Choosing moments to bound the energy of a complete bipartite graph of 3 and 4 sites in the extended Hubbard model

The seven sites have one orbital each, and the 12 bonds are 3–4, 1–4, 1–5, 1–6, 1–7, 2–4, 2–5, 2–6, 2–7, 3–5, 3–6 and 3–7. The Hamiltonian is H = −t Σ hᵢⱼ + U Σ nᵢ↑nᵢ↓ + V Σ (nᵢ − 1)(nⱼ − 1), where hᵢⱼ = Σσ (c†ᵢσ cⱼσ + h.c.) hops along a bond. Here t = 1, U = 8 and V = 1.5 on the bonds, so energies are in units of t.

E₀ is the lowest energy of this finite lattice model with six electrons. Which of 10 families of constraints raise a lower bound on it most?

Bounds are rounded outwards (lower ones down, upper ones up), and in the table of candidates, shares between 1.5% and 2% are rounded down. Unless stated otherwise, gaps and percentages come from the printed numbers.

The one-electron levels are ±3.464 and 0 (five times), so six free electrons leave an open shell, with four in the five orbitals at 0, at a total of −6.93. With the interaction, the best determinant found, with Sᶻ = 1, gives E₀ ≤ −3.883, and a Lanczos vector of spin 1 over 1225 determinants gives E₀ ≤ −4.387. Their difference, 0.504, serves as the correlation energy.

A ground state makes the matrix ⟨A†B⟩ positive semidefinite for A, B in any list of operators, and has ⟨A†(Σnᵢ − 6)⟩ = 0, so the least ⟨H⟩ under these conditions is a lower bound. The first list has 1, cᵢσ, nᵢ, nᵢ↑nᵢ↓, cᵢ↑cᵢ↓, the spins Sᵢ and their adjoints. Averaging over spin rotations and the 144 permutations of the sites that preserve H leaves 23 unknown moments, and the bound is −8.729. No state has the optimal moments found. They make site 4 empty, single and double with probabilities p₀ = 0.100, p₁ = 0.900 and p₂ = 0.000, for which Cauchy–Schwarz limits √(⟨h₁₄⟩² + ⟨h₂₄⟩² + ⟨h₃₄⟩²) to √(8p₁)(√p₀ + √p₂) = 0.85, yet they have √(0.577² + 0.577² + 0.577²) = 1.00.

At site 4 the equations of motion are
  [c₄↑, H] = −c₁↑ − c₂↑ − c₃↑ + 8n₄↓c₄↑ + φc₄↑,
  [n₄↓c₄↑, H] = 8n₄↓c₄↑ + φn₄↓c₄↑ − (n₄↓c₁↑ − S⁻₄c₁↓ + c†₁↓c₄↑c₄↓) − (n₄↓c₂↑ − S⁻₄c₂↓ + c†₂↓c₄↑c₄↓) − (n₄↓c₃↑ − S⁻₄c₃↓ + c†₃↓c₄↑c₄↓),
where φ = 1.5(n₁ − 1) + 1.5(n₂ − 1) + 1.5(n₃ − 1) is the potential of the other sites.
They suggest some of these 10 candidates, each taken together with adjoints, spin-rotated images and i ↔ j:
- Hubbard operators: nᵢ↓cᵢ↑ on the 7 sites
- bond hops: c†ᵢσ cⱼσ′ on the 12 bonds
- spin-dressed electrons: Sᶻᵢcⱼ↑ + S⁻ᵢcⱼ↓ on the 12 bonds
- charge-dressed electrons: nᵢcⱼ↑ on the 12 bonds
- spin-3/2 operators: S⁺ᵢcⱼ↓ on the 12 bonds
- distant spin dressings: Sᶻᵢcₖ↑ + S⁻ᵢcₖ↓ on the 9 pairs i, k two bonds apart
- distant hops: c†ᵢσ cₖσ′ on the 9 pairs i, k two bonds apart
- two-site density matrices: ρ ⪰ 0 on the 12 bonds
- three-site density matrices: ρ ⪰ 0 on the 30 connected triples
- stationarity conditions: ⟨[H, A†B]⟩ = 0, true of any eigenstate, for A and B of the form cᵢ↑ or nᵢ↓cᵢ↑

Each round tries every candidate left. The table gives the share of the remaining gap that it closes, and the best is kept. A row ends when its family is kept. We stop after six rounds. Figures for sets whose bounds aren't printed use unrounded values.

candidate | round 1 | round 2 | round 3 | round 4 | round 5 | round 6
Hubbard operators | 13% | 57%
bond hops | 19% | 12% | 2% | 2% | 1.7% | 1.6%
spin-dressed electrons | 0% | 26% | 11%
charge-dressed electrons | 21% | 6% | 4% | 10%
spin-3/2 operators | 0% | 0% | 0.4% | 0.4% | 2% | 0%
distant spin dressings | 0% | 6% | 4% | 9% | 21%
distant hops | 1% | 1.7% | 0.4% | <0.1% | <0.1% | 1.6%
two-site density matrices | 43% | 0% | 0% | 0% | 0% | 0%
three-site density matrices | 50%
stationarity conditions | 0% | 17% | 6% | 8% | 2% | 5%

round | added | moments | largest block | seconds for the kept set | E₀ ≥ | gap/correlation energy
1 | three-site density matrices | 114 | 8 | 0.09 | −6.576 | 434%
2 | Hubbard operators | 114 | 8 | 0.1 | −5.328 | 187%
3 | spin-dressed electrons | 117 | 10 | 0.1 | −5.224 | 166%
4 | charge-dressed electrons | 124 | 14 | 0.1 | −5.144 | 150%
5 | distant spin dressings | 142 | 20 | 0.2 | −4.985 | 119%
6 | stationarity conditions | 142 | 20 | 0.2 | −4.953 | 112%

The spin-dressed electrons work together with the three-site density matrices: they raise the bound by under 0.001 in round 1, but by 0.572 in round 2. Once the three-site density matrices are in, the gain from two-site density matrices falls from 1.863 to under 0.001. Leaving one family out of the final set multiplies its gap by 2.2 (three-site density matrices), 2.7 (Hubbard operators), 1.23 (spin-dressed electrons), 1.17 (charge-dressed electrons), 1.31 (distant spin dressings) and 1.06 (stationarity conditions).

Here are some uncertified moments of the optima found, beside the symmetry-averaged trial state's.

moment | round 1 | round 2 | round 6 | trial state
⟨n₁⟩ | 0.840 | 0.821 | 0.834 | 0.927
⟨n₄⟩ | 0.870 | 0.884 | 0.874 | 0.805
⟨n₁↑n₁↓⟩ | 0.016 | 0.025 | 0.030 | 0.048
⟨n₄↑n₄↓⟩ | 0.010 | 0.023 | 0.022 | 0.010
⟨h₁₄⟩ | 0.577 | 0.518 | 0.478 | 0.460
⟨S₁·S₄⟩ | −0.251 | −0.049 | −0.058 | −0.054

With the multipliers checked in interval arithmetic, the families kept give −4.953 ≤ E₀ ≤ −4.387. For other values of V, here is the bracket with the first list and Hubbard operators, and the share of it that one more family closes.

V | 0 | 1 | 2 | 4 | 8
E₀ ≤ | −4.131 | −4.286 | −4.510 | −25.443 | −72.596
E₀ ≥ | −5.703 | −7.321 | −9.085 | −27.065 | −73.018
bond hops | 0% | 12% | 17% | 98% | 99.6%
spin-dressed electrons | 46% | 24% | 9% | 2% | 2%
charge-dressed electrons | 5% | 38% | 47% | 99.5% | 99.8%
spin-3/2 operators | 0% | 0% | 0% | 0% | 0%
distant spin dressings | 55% | 27% | 8% | 1% | 0.3%
distant hops | 13% | 14% | 8% | 70% | 83%
two-site density matrices | 13% | 52% | 49% | 22% | 5%
three-site density matrices | 39% | 69% | 63% | 99.5% | 99.9%
stationarity conditions | 0.4% | 0% | 0% | 0% | 0%